Temple and Schur bounds for Fe₄ as a sulfide-bridged cubane

Sites 1, 2, 4 are Fe²⁺ (s = 2); site 3 is Fe³⁺ (s = 5/2). H = Σ J Sᵢ·Sⱼ over 6 bonds (model values, cm⁻¹):
J = 120 on 1–4
J = 110 on 3–4
J = 100 on 1–2, 2–3, 2–4
J = 70 on 1–3
Bound E(S), the lowest energy of total spin S, and find the ground state's spin.

Bounds are rounded outwards (lower ones down, upper ones up), and the squared elements w and the terms of Schur's sum are rounded up. Errors and differences come from the printed numbers.

With S(…) summing spins, H is H₀ = 70 S₁·S₃ + 110 S(1,3)·S₄ + 100 S(1,3,4)·S₂ plus V = 10 S₁·S₄. If S(1,3) and S(1,3,4) have spins a and b, H₀ has Kambe's levels ε = −20 a(a+1) + 5 b(b+1) + 50 S(S+1) − 1146.25. Also 10 S₁·S₄ ≥ −10×2×(2 + 1) = −60.

By Weyl, a sector's nth level is at least its nth ε − 60; ρ is this bound for n = 2. Its first Kambe state has ⟨H⟩ = η ≥ E, where each bond of V adds J × projection factors × the dot product of the groups it joins. V's squared elements w to other states follow from 6j symbols, and only nonzero ones are listed. Temple gives E ≥ η − Σw/(ρ − η) if η < ρ. The Schur complement gives E ≥ L if L < ρ and Σ w/(ε − 60 − L) ≤ η − L.

S = 1/2, 9 multiplets: (a, b) = (9/2, 5/2) at ε = −1560, (7/2, 3/2) at −1405, (7/2, 5/2) at −1380, (5/2, 3/2) at −1265, …
  η = −1560 + 10×(4/9)×(−11) = −14480/9, between −1608.88889 and −1608.88888, and ρ = −1465.
  To (7/2, 5/2) at −1380: w = 10²×125/81 < 154.33
  Temple: E ≥ −1608.88889 − 154.33/143.88888 ≥ −1609.962.
  Schur: L = −1609.798 works, as 154.33/169.798 ≤ 0.90891 ≤ 0.90911.

S = 3/2, 15 multiplets: (a, b) = (9/2, 5/2) at ε = −1410, (9/2, 7/2) at −1375, (7/2, 3/2) at −1255, (7/2, 5/2) at −1230, …
  η = −1410 + 10×(4/9)×(−11) = −13130/9, between −1458.88889 and −1458.88888, and ρ = −1435.
  To (7/2, 5/2) at −1230: w = 10²×125/81 < 154.33
  Temple: E ≥ −1458.88889 − 154.33/23.88888 ≥ −1465.350.
  Schur: L = −1459.798 works, as 154.33/169.798 ≤ 0.90891 ≤ 0.90911.

Diagonalization certifies −1609.65497 ≤ E(1/2) ≤ −1609.65496. Errors from that upper end, relative to η − E ≈ −1608.88888 + 1609.65496 = 0.76608, with Schur and Ritz keeping the lowest Kambe states exactly:
  Weyl: ≥ −1620 (1350%)
  Temple: ≥ −1609.962 (40%)
  1 to 2 states: ≥ −1609.798 (19%), ≤ −1608.88888 (100%)
  3 states: ≥ −1609.65579 (0.11%), ≤ −1609.6497 (0.69%)
  5 states: ≥ −1609.65498 (<0.01%), ≤ −1609.65494 (<0.01%)
Second-order perturbation theory, −1608.88888 − 154.33/180 ≈ −1609.746, is too low by 12% of η − E.

For other spins Weyl gives E(5/2) ≥ −1220 from (9/2, 5/2), E(7/2) ≥ −870 from (9/2, 5/2), E(9/2) ≥ −420 from (9/2, 5/2), and no less for the rest. So S = 1/2 is lowest, by between −1459.798 + 1609.65496 = 149.85696 and −1458.88888 + 1609.65497 = 150.76609 cm⁻¹.